Three spins coupled to three boson modes

X and Z are Pauli matrices, a string is a product of them, and a₁, a₂ and a₃ annihilate bosons. Enclose the lowest eigenvalue E₀ of
  (a) H = −2Z₁Z₃ − 2X₁ − 2X₂ − X₃ + 2a₁†a₁ + (a₁ + a₁†)(Z₁ + 2Z₂) + a₂†a₂ + (a₂ + a₂†)(−Z₁ + 2Z₂ + Z₃) + a₃†a₃ + (a₃ + a₃†)(Z₂ + 2Z₃)
  (b) H = Z₁Z₃ − 3X₁ − X₂ − 3X₃ + 4a₁†a₁ + (a₁ + a₁†)(Z₁ + Z₂) + a₂†a₂ + (a₂ + a₂†)(Z₁ + Z₂ − Z₃) + a₃†a₃ + (a₃ + a₃†)(2Z₂ − Z₃)
  (c) H = −Z₁Z₃ − 4X₁ − 2X₂ − 4X₃ + a₁†a₁ + (a₁ + a₁†)(Z₁ + 2Z₂) + a₂†a₂ + (a₂ + a₂†)(Z₁ + Z₂ + Z₃) + a₃†a₃ + (a₃ + a₃†)(Z₂ − Z₃)
  (d) H = −Z₁Z₃ − 3X₁ − X₂ − 2X₃ + 2a₁†a₁ + (a₁ + a₁†)(Z₁ + 2Z₂) + 2a₂†a₂ + (a₂ + a₂†)(2Z₁ + Z₂ + Z₃) + 4a₃†a₃ + (a₃ + a₃†)(Z₂ + Z₃)

Bounds are rounded outwards (lower ones down, upper ones up). Percentages come from the rounded numbers as printed.

(a) A mode of frequency ω that couples to a spin operator Q has ωa†a + (a + a†)Q = ω(a + Q/ω)†(a + Q/ω) − Q²/ω. The first term is nonnegative, and is dropped. Here Q²/ω is
  (Z₁ + 2Z₂)²/2 = 5/2 + 2Z₁Z₂, for a₁
  (−Z₁ + 2Z₂ + Z₃)²/1 = 6 − 4Z₁Z₂ − 2Z₁Z₃ + 4Z₂Z₃, for a₂
  (Z₂ + 2Z₃)²/1 = 5 + 4Z₂Z₃, for a₃
so H ≥ −27/2 + K, with K = −2X₁ − 2X₂ − X₃ + 2Z₁Z₂ − 8Z₂Z₃. On any set of mutually anticommuting strings P, Σ⟨P⟩² ≤ 1, because the operator Σ⟨P⟩P has the mean Σ⟨P⟩² and squares to that same number. These inequalities can be added with weights. The weighted sets
  1 × {X₁, Z₁Z₂}
  2 × {X₂, Z₂Z₃}
  1 × {X₃, Z₂Z₃}
add up to ⟨X₁⟩² + 2⟨X₂⟩² + ⟨X₃⟩² + ⟨Z₁Z₂⟩² + 3⟨Z₂Z₃⟩² ≤ 4. By Cauchy–Schwarz, with each squared coupling divided by its coefficient in that sum,
  ⟨K⟩² ≤ 4·(4 + 4/2 + 1 + 4 + 64/3) = 388/3,
so E₀ ≥ −24.8725.

For an upper bound, give the spins (⟨Z⟩, ⟨X⟩) = (0.96, 0.28), (−1, 0), (−1, 0), so that ⟨Q⟩ is −1.04 for a₁, −3.96 for a₂ and −3 for a₃. A coherent state with a = −⟨Q⟩/ω adds −⟨Q⟩²/ω, and ⟨H⟩ = −2·0.96·(−1) − 2·0.28 − 0.5·1.0816 − 15.6816 − 9 = −23.8624.

Hence −24.8725 ≤ E₀ ≤ −23.8624, a gap of 4.2% of the trial energy's depth below the mean over all spin states with no bosons (at 0).

(b) Here Q²/ω is
  (Z₁ + Z₂)²/4 = 1/2 + (1/2)Z₁Z₂, for a₁
  (Z₁ + Z₂ − Z₃)²/1 = 3 + 2Z₁Z₂ − 2Z₁Z₃ − 2Z₂Z₃, for a₂
  (2Z₂ − Z₃)²/1 = 5 − 4Z₂Z₃, for a₃
so H ≥ −17/2 + K, with K = 3Z₁Z₃ − 3X₁ − X₂ − 3X₃ − (5/2)Z₁Z₂ + 6Z₂Z₃. The weighted sets
  4 × {X₁, Z₁Z₂}
  4 × {Z₁Z₃, X₁}
  1 × {Z₁Z₃, X₃}
  3 × {X₂, Z₂Z₃}
  7 × {X₃, Z₂Z₃}
add up to 5⟨Z₁Z₃⟩² + 8⟨X₁⟩² + 3⟨X₂⟩² + 8⟨X₃⟩² + 4⟨Z₁Z₂⟩² + 10⟨Z₂Z₃⟩² ≤ 19. By Cauchy–Schwarz,
  ⟨K⟩² ≤ 19·(9/5 + 9/8 + 1/3 + 9/8 + (25/4)/4 + 36/10) = 43529/240,
so E₀ ≥ −21.9674.

For an upper bound, give the spins (⟨Z⟩, ⟨X⟩) = (−0.96, 0.28), (−1, 0), (0.96, 0.28), so that ⟨Q⟩ is −1.96 for a₁, −2.92 for a₂ and −2.96 for a₃. Then ⟨H⟩ = (−0.96)·0.96 − 3·0.28 − 3·0.28 − 0.25·3.8416 − 8.5264 − 8.7616 = −20.85.

Hence −21.9674 ≤ E₀ ≤ −20.85, a gap of 5.4% of the trial energy's depth below the mean over all spin states with no bosons (at 0).

(c) Here Q²/ω is
  (Z₁ + 2Z₂)²/1 = 5 + 4Z₁Z₂, for a₁
  (Z₁ + Z₂ + Z₃)²/1 = 3 + 2Z₁Z₂ + 2Z₁Z₃ + 2Z₂Z₃, for a₂
  (Z₂ − Z₃)²/1 = 2 − 2Z₂Z₃, for a₃
so H ≥ −10 + K, with K = −3Z₁Z₃ − 4X₁ − 2X₂ − 4X₃ − 6Z₁Z₂. The weighted sets
  6 × {X₁, Z₁Z₂}
  3 × {X₂, Z₁Z₂}
  5 × {Z₁Z₃, X₃}
add up to 5⟨Z₁Z₃⟩² + 6⟨X₁⟩² + 3⟨X₂⟩² + 5⟨X₃⟩² + 9⟨Z₁Z₂⟩² ≤ 14. By Cauchy–Schwarz,
  ⟨K⟩² ≤ 14·(9/5 + 16/6 + 4/3 + 16/5 + 36/9) = 182,
so E₀ ≥ −10 − √182 ≥ −23.4908.

For an upper bound, give the spins (⟨Z⟩, ⟨X⟩) = (−0.96, 0.28), (−1, 0), (−0.8, 0.6), so that ⟨Q⟩ is −2.96 for a₁, −2.76 for a₂ and −0.2 for a₃. Then ⟨H⟩ = −(−0.96)·(−0.8) − 4·0.28 − 4·0.6 − 8.7616 − 7.6176 − 0.04 = −20.7072.

Hence −23.4908 ≤ E₀ ≤ −20.7072, a gap of 13% of the trial energy's depth below the mean over all spin states with no bosons (at 0).

(d) Here Q²/ω is
  (Z₁ + 2Z₂)²/2 = 5/2 + 2Z₁Z₂, for a₁
  (2Z₁ + Z₂ + Z₃)²/2 = 3 + 2Z₁Z₂ + 2Z₁Z₃ + Z₂Z₃, for a₂
  (Z₂ + Z₃)²/4 = 1/2 + (1/2)Z₂Z₃, for a₃
so H ≥ −6 + K, with K = −3Z₁Z₃ − 3X₁ − X₂ − 2X₃ − 4Z₁Z₂ − (3/2)Z₂Z₃. The weighted sets
  3 × {X₁, Z₁Z₂}
  2 × {Z₁Z₃, X₃}
  1 × {X₂, Z₂Z₃}
add up to 2⟨Z₁Z₃⟩² + 3⟨X₁⟩² + ⟨X₂⟩² + 2⟨X₃⟩² + 3⟨Z₁Z₂⟩² + ⟨Z₂Z₃⟩² ≤ 6. By Cauchy–Schwarz,
  ⟨K⟩² ≤ 6·(9/2 + 9/3 + 1 + 4/2 + 16/3 + (9/4)/1) = 217/2,
so E₀ ≥ −6 − √434/2 ≥ −16.4164.

For an upper bound, give the spins (⟨Z⟩, ⟨X⟩) = (−0.96, 0.28), (−1, 0), (−0.96, 0.28), so that ⟨Q⟩ is −2.96 for a₁, −3.88 for a₂ and −1.96 for a₃. Then ⟨H⟩ = −(−0.96)·(−0.96) − 3·0.28 − 2·0.28 − 0.5·8.7616 − 0.5·15.0544 − 0.25·3.8416 = −15.19.

Hence −16.4164 ≤ E₀ ≤ −15.19, a gap of 8.1% of the trial energy's depth below the mean over all spin states with no bosons (at 0).